Barta's bound for the XXZ model on an octahedron with a site inserted in each edge

For 18 spins 1/2, H = Σ (SᵢˣSⱼˣ + SᵢʸSⱼʸ + 2 SᵢᶻSⱼᶻ) over 24 bonds: 1–7, 1–8, 1–9, 1–10, 2–7, 2–11, 2–12, 2–13, 3–8, 3–11, 3–14, 3–15, 4–9, 4–14, 4–16, 4–17, 5–10, 5–12, 5–16, 5–18, 6–13, 6–15, 6–17, 6–18. Bound the lowest energy E with total Sᶻ = 3, and the step from E to the lowest energy with Sᶻ = 4.

Bounds are rounded outwards (lower ones down, upper ones up) unless marked “about”, and the stars' minima are rounded down. Errors and the step's range come from the printed bounds.

Rotating the sublattice {1…6} by π about z (Marshall) makes every exchange element −1/2, so E ≥ min Hψ/ψ for any ψ > 0 on the 18,564 configurations with 6 spins down. If a counts antiparallel bonds, ψ = 1 has Hψ/ψ = 12 − 1.5a. As a is at most 24 and averages 24×2×6×12/(18×17) = 192/17, −24 ≤ E ≤ −4.941.

Take ψ = tᵃ with t = 1.59. Exchanging an antiparallel bond's spins adds −½t^(the change in a) to the diagonal energy. The worst configuration at each a:
a | configurations | down spins of the worst | Hψ/ψ
24 | 1 | {1…6} | −12 − ½(24t⁻⁴) ≥ −13.878
20 | 24 | {1,3…7} | −8 − ½(t⁴ + 6t⁻² + 13t⁻⁴) ≥ −13.400
18 | 128 | {2,4…8} | −6 − ½(2t² + 2 + 6t⁻² + 8t⁻⁴) ≥ −11.341
16 | 627 | {1,3,5,6,9,11} | −4 − ½(2t⁴ + 2 + 8t⁻² + 4t⁻⁴) ≥ −13.287
14 | 2736 | {1,5,6,7,9,11} | −2 − ½(t⁴ + 3t² + 2 + 5t⁻² + 3t⁻⁴) ≥ −11.212
12 | 6814 | {2,4,6,9,11,12} | −½(3t⁴ + t² + 3 + 3t⁻² + 2t⁻⁴) ≥ −13.101
10 | 5736 | {2,4,9,10,11,13} | 2 − ½(2t⁴ + 4t² + 4) ≥ −11.448
8 | 2202 | {2,4,9,12,13,14} | 4 − ½(4t⁴ + 4t²) ≥ −13.839
6 | 296 | {1,2,7,9,10,11} | 6 − ½(4t⁴ + 2t²) ≥ −9.311
So E ≥ −13.878. Raising t worsens the row a = 8, and lowering it a = 24. Numerically, those values of a hold <0.001% and 71% of the true state's weight.

For comparison, a star of d bonds with Sᶻ = m has its lowest level at −Δ/4 − ½√((d+1)²/4 + (Δ² − 1)m²) if |m| ≤ (d − 1)/2, where Δ = 2 is the zz coupling. Its polarized states, at Δd/4, lie higher. H is the sum of the stars of 4 bonds around {1…6}, with the minima −0.5 − ½√(2.5² + 3×1.5²), so E ≥ −6×2.303 = −13.818.

The eigenvector certifies −13.43663 ≤ E ≤ −13.43662. Barta's and Rayleigh's bounds, each optimized, with parameters counted after symmetry and errors relative to that upper end:
  tᵃ (1 parameter): −13.874 (3.3%) and −13.102 (2.5%)
  a factor per bond and site (2 parameters): −13.533 (0.72%) and −13.111 (2.4%)
  + pairs at distance 2 (5 parameters): −13.531 (0.70%) and −13.349 (0.65%)
  + all pairs (8 parameters): −13.513 (0.57%) and −13.355 (0.61%)
Rayleigh's best t is about 1.887, and at its unrounded value Barta's bound is about −29.2.

With 5 spins down, such functions give [−10.241, −9.752]. So by them alone the step lies between −10.241 + 13.355 = 3.114 and −9.752 + 13.513 = 3.761. That sector's eigenvector certifies [−9.80918, −9.80917], and the two eigenvectors narrow the difference to [3.62744, 3.62746].